Sums of squares for the gap of a qubit chain with a matrix-product ground state

On an infinite chain with the states |0⟩, |1⟩, Ω has amplitudes ⋯A(s₁)A(s₂)⋯, where
A(0) = [[1,−1], [1,0]]
A(1) = [[1,−1], [−2,0]]
In H = Σhᵢ, each h projects 3 adjacent sites on the kernel of their density matrix in Ω. Bound the bulk gap Δ.

All bounds are rounded outwards (lower ones down, upper ones up). The percentage width comes from the printed bounds, as does the percentage after “at least”, which is rounded down.

The entries of A(s₁)A(s₂)A(s₃) give the 3-site states that occur in Ω:
(1,1): −|000⟩ + 2|001⟩ + 2|010⟩ + 5|011⟩ − |100⟩ + 2|101⟩ + 2|110⟩ + 5|111⟩
(1,2): −3|010⟩ − 3|011⟩ − 3|110⟩ − 3|111⟩
(2,1): 3|001⟩ + 3|011⟩ − 6|101⟩ − 6|111⟩
(2,2): −|000⟩ − |001⟩ − |010⟩ − |011⟩ + 2|100⟩ + 2|101⟩ + 2|110⟩ + 2|111⟩
They span 4 of 8 dimensions. Products of length 3 span all 2×2 matrices and 4 sites have exactly 4 zero-energy states. So on any longer stretch those differ only by their end indices, and Ω is the infinite chain's only one. The range of h is the orthogonal complement, spanned by these orthogonal vectors (squared norms in brackets):
φ₁ = |000⟩ − |001⟩ − |010⟩ + |011⟩ (4)
φ₂ = |100⟩ − |101⟩ − |110⟩ + |111⟩ (4)
φ₃ = |000⟩ + |001⟩ − |010⟩ − |011⟩ − |100⟩ − |101⟩ + |110⟩ + |111⟩ (8)
φ₄ = 25|000⟩ + 17|001⟩ + 7|010⟩ − |011⟩ + 17|100⟩ + 13|101⟩ − |110⟩ − 5|111⟩ (1448)

The transfer map E(X) = ΣA(s)XA(s)ᵀ is [[2,−2,−2,2], [−1,0,1,0], [−1,1,0,0], [5,0,0,0]] on X₁₁,X₁₂,X₂₁,X₂₂. From (x + 1)(x − 5)(x² + 2x − 2) = 0 its top eigenvalue is λ = 5, with left eigenvector L = [[10,−5], [−5,4]] and right R = [[4,−1], [−1,4]]. The next in modulus is −2.73, so the correlation length is 1.65.

Upper bound. Superpose, with phases zˣ = e^(ikx), the states in which site x has B in place of A, where B(0) = 0, B(1) = e₂₁ in matrix units eᵢⱼ. A term of H feels only the copies with B under it, and each φ with N ≠ 0 contributes:
φ | N = ⟨φ|BAA + zABA + z²AAB⟩ | tr(N†LNR)/‖φ‖²
φ₄ | −24z²e₁₁ + 24e₂₁ − 24e₂₂ | 5760/181 + (3600/181) cos 2k
The sum 5760/181 + (3600/181) cos 2k, over λ³tr(LR) = 8250, is the energy per site: 312/49775 at k = π. Less their component −19/110 along Ω, copies 0,1,2,3 sites apart overlap by 0.0187, −0.0147, 0.0111, −0.00654, and the Fourier sum of all overlaps is the squared norm per site, 0.09973. So Δ ≤ 0.0629. The single mode Σₓe^(ikx)(Oₓ − ⟨O⟩)Ω with O = |0⟩⟨1| and k = π gives 0.215. Optimizing B on 1, 2, 3, 4, 5, 6 sites (4, 8, 16, 32, 64, 128 parameters, 0.09 s) gives Δ ≤ 0.06285, 0.06272, 0.062598, 0.062595, 0.062594, 0.062594 at k = π.

A short certificate, checked exactly, is M = 0.14{h₁,h₂} + 0.36{h₂,h₃} + 0.36{h₃,h₄} + 0.14{h₄,h₅} + 0.25{h₁,h₃} + 0.5{h₂,h₄} + 0.25{h₃,h₅} + 0.5{h₁,h₄} + 0.5{h₂,h₅} + {h₁,h₅} + 0.06h₁ + 0.24h₂ + 0.37h₃ + 0.24h₄ + 0.06h₅ ≥ 0, with h² = h. The anticommutators have total weight 1 at each distance up to 4, as in H², and farther terms commute and have products ≥ 0. So the translates of M add up to at most H² − 0.03H, and Δ ≥ 0.03.

Lower bounds. Let εₘ be the least nonzero level of m consecutive terms with open ends. Terms more than 2 apart commute, so their products are ≥ 0, and ‖h‖ ≤ 1. Squaring the block and adding its translates, as Knabe did, then gives Δ ≥ (mεₘ − 2²)/(m − 2), which no length below makes positive. More flexibly, a semidefinite program makes Σᵢⱼhᵢhⱼ/(m − |i − j|) − γΣhᵢ/m + Y⊗1 − 1⊗Y ≥ 0 on the block, where Y acts on the excited states of m − 1 terms, within each class of strings that they connect. Over all translates Y cancels and only distant products are missing, so H² ≥ γH and Δ ≥ γ.
m | largest matrix | εₘ ≥ | unknowns in Y | γ | seconds
3 | 32 | 0.1398 | 78 | 0.0226 | 0.02
4 | 64 | 0.1180 | 406 | 0.0602 | 0.1
5 | 128 | 0.1017 | 1830 | 0.06225 | 2
6 | 256 | 0.0927 | 7750 | 0.062548 | 77
7 | 512 | 0.0859 | – | not run | 0.2

What mattered at m = 5. Each version of that inequality is limited by a worst block state (uncertified), whose products at distance 0, 1, … add up to about the best γ, in units of its energy. With Y = 0 it has 9, 25, 32, 25, 9% of its energy on successive terms, whereas Y forces equal shares.
version | products by distance | γ
Y = 0 | 1.000, −1.197, 0.126, 0.004, ≈0 | none
no products beyond distance 2 | 1.0000, −1.0989, 0.1569 | 0.0579
full | 1.0000, −1.0874, 0.1471, 0.0022, 0.0004 | 0.06225

So 0.062548 ≤ Δ ≤ 0.062594, a width of 0.073% of the upper bound. The level ε₇ exceeds Δ by at least 37%. A ring of 14 sites has gap 0.062591 (uncertified).